Temple's bound by hand for the lowest Pᵉ level of charges −1, −1, +3 with masses 5, 1, 45

Particles 1, 2 and 3 have charges −1, −1, +3 and masses 5, 1, 45, and move in continuous space. With ħ = 1,
H = p₁²/10 + p₂²/2 + p₃²/90 − 3/r₁ − 3/r₂ + 1/r₁₂,
where r₁ and r₂ are measured from particle 3 and p₃ = −p₁ − p₂.
The Pᵉ sector has L = 1 and even parity. It has no s orbitals, so its continuum starts at E∞ = −5.0625, the 2p energy of the pair (1, 3), whose reduced mass is 4.5. Enclose its lowest level E₁ with a single exponential, relative to the binding energy B = E∞ − E₁.

Bounds are rounded outwards (lower ones down, upper ones up). Gaps and the final percentages come from the printed numbers.

Removing the recoil. Particle 3's kinetic energy and a share of particle 1's attraction form a hydrogenic problem, with no s wave in this sector, so p₃²/90 − 0.3/r₁ ≥ −45 × 0.3²/8. That leaves an atom with a fixed centre:
H ≥ H′ = p₁²/10 + p₂²/2 − 2.7/r₁ − 3/r₂ + 1/r₁₂ − 0.50625

The next level. Removing the positive term 1/r₁₂ lowers the first levels to −6.1875 (2p2p), −5.5625 (2p3p), −5.34375 (2p4p) and −5.2425 (2p5p). On 2p2p, 2p3p and 2p4p, r₁₂ has the matrix D ≈ [1.7146, −0.57840, −0.24037; −0.57840, 4.1882, −1.2473; −0.24037, −1.2473, 7.6788], and by Cauchy–Schwarz 1/r₁₂ is at least the operator that is D⁻¹ on them and 0 elsewhere (Bazley's projection). Adding D⁻¹ to their energies gives [−5.56693, 0.09614, 0.03504; 0.09614, −5.29670, 0.04618; 0.03504, 0.04618, −5.20492], with eigenvalues −5.5986, −5.2977 and −5.1722. 2p5p and the higher states stay put, so, rounding down, E₂ ≥ −5.298. With no level in between, (H − E₁)(H + 5.298) ≥ 0, which is Temple's E₁ ≥ ⟨H⟩ − σ²/(−5.298 − ⟨H⟩) for a state with ⟨H⟩ < −5.298 and variance σ².

An uncorrelated function. Take φ = A exp(−6.75r₁ − r₂), with wⱼ = xⱼ + iyⱼ, A = w₁z₂ − z₁w₂ and θᵢ the angle at particle i:
Hφ/φ = −4013/720 − 43/(45r₂) + 1/r₁₂ − 0.15 cos θ₃.
Here ⟨1/r₂⟩ = 0.5, ⟨1/r₁₂⟩ ≈ 0.489925 and ⟨cos θ₃⟩ = 0, so ⟨H⟩ ≈ −5.573611 − 0.477778 + 0.489925 = −5.561464, which rounds up to −5.56146. Also ⟨1/r₁₂²⟩ ≈ 0.315308, ⟨1/r₂²⟩ = 1/3, ⟨1/(r₂r₁₂)⟩ ≈ 0.318584, ⟨cos² θ₃⟩ = 0.2 and ⟨cos θ₃/r₁₂⟩ ≈ 0.0218138. The covariances of 1/r₂, 1/r₁₂ and cos θ₃ are
[0.08333, 0.07362, 0; 0.07362, 0.07528, 0.02181; 0, 0.02181, 0.2000].
Weighted by the coefficients in Hφ/φ, the diagonal gives 0.07609 + 0.07528 + 0.00450 and the cross terms −0.14724, so σ² ≈ 0.00863. Subtracting 0.00863/0.26346 gives −5.5943 ≤ E₁ ≤ −5.56146.

For scale, a separate calculation with 111 Hylleraas terms gives −5.5624036 ≤ E₁ ≤ −5.5624022, whose upper end gives B ≈ 0.500. These are several choices of exp(−αr₁ − βr₂ + γr₁₂), some tuned on a coarse grid:
choice | α, β, γ | E₁ ≤ | σ² | E₁ ≥ | gap/B
hydrogenic | 6.75, 1.4673…, 0 | −5.4589 | 0.1395 | −6.326 | 1.7
tuned for ⟨H⟩ at γ = 0 | 6.75, 1, 0 | −5.56146 | 0.00863 | −5.5943 | 0.066
tuned for Temple at γ = 0 | 6.75, 1, 0 | −5.56146 | 0.00863 | −5.5943 | 0.066
tuned for ⟨H⟩ | 6.75, 1, 0 | −5.56146 | 0.00863 | −5.5943 | 0.066
tuned for Temple | 6.75, 1, 0 | −5.56146 | 0.00863 | −5.5943 | 0.066
exact cusps | 6.75, 1.4673…, 5/12 | −5.5366 | 0.1161 | −6.024 | 0.97

One more term, ψ = (1 + t f) A exp(−6.75r₁ − r₂), with t chosen for the lower bound:
f | t | E₁ ≤ | σ² | E₁ ≥ | gap/B
r₁₂² | −0.004 | −5.5613 | 0.00838 | −5.5932 | 0.064
r₁r₂ cos θ₃ | 0.016 | −5.5616 | 0.00768 | −5.5908 | 0.058
r₂² | 0.041 | −5.5470 | 0.0103 | −5.5884 | 0.083
The table leaves out f = r₁₂, (r₁ − r₂)², r₁r₂, r₁, r₂ and (r₁₂ − r₂), each of which removes under 3% of the lower bound's error. For f = r₂², in Lehmann's form, E₁ ≥ −5.298 + ‖(H + 5.298)ψ‖²/⟨ψ|H + 5.298|ψ⟩ ≈ −5.298 − (0.07804 + 1.071t + 4.535t²)/(0.2635 + 3.945t + 12.52t²), which at t = 0.041 is at least −5.5884.

Measured from −5.5624022, that function's upper bound is 3.1% of B higher and its lower bound 5.2% lower, against 130% without repulsion. Bazley's small matrix itself gives E₁ ≥ −5.599, which is 7.3% lower.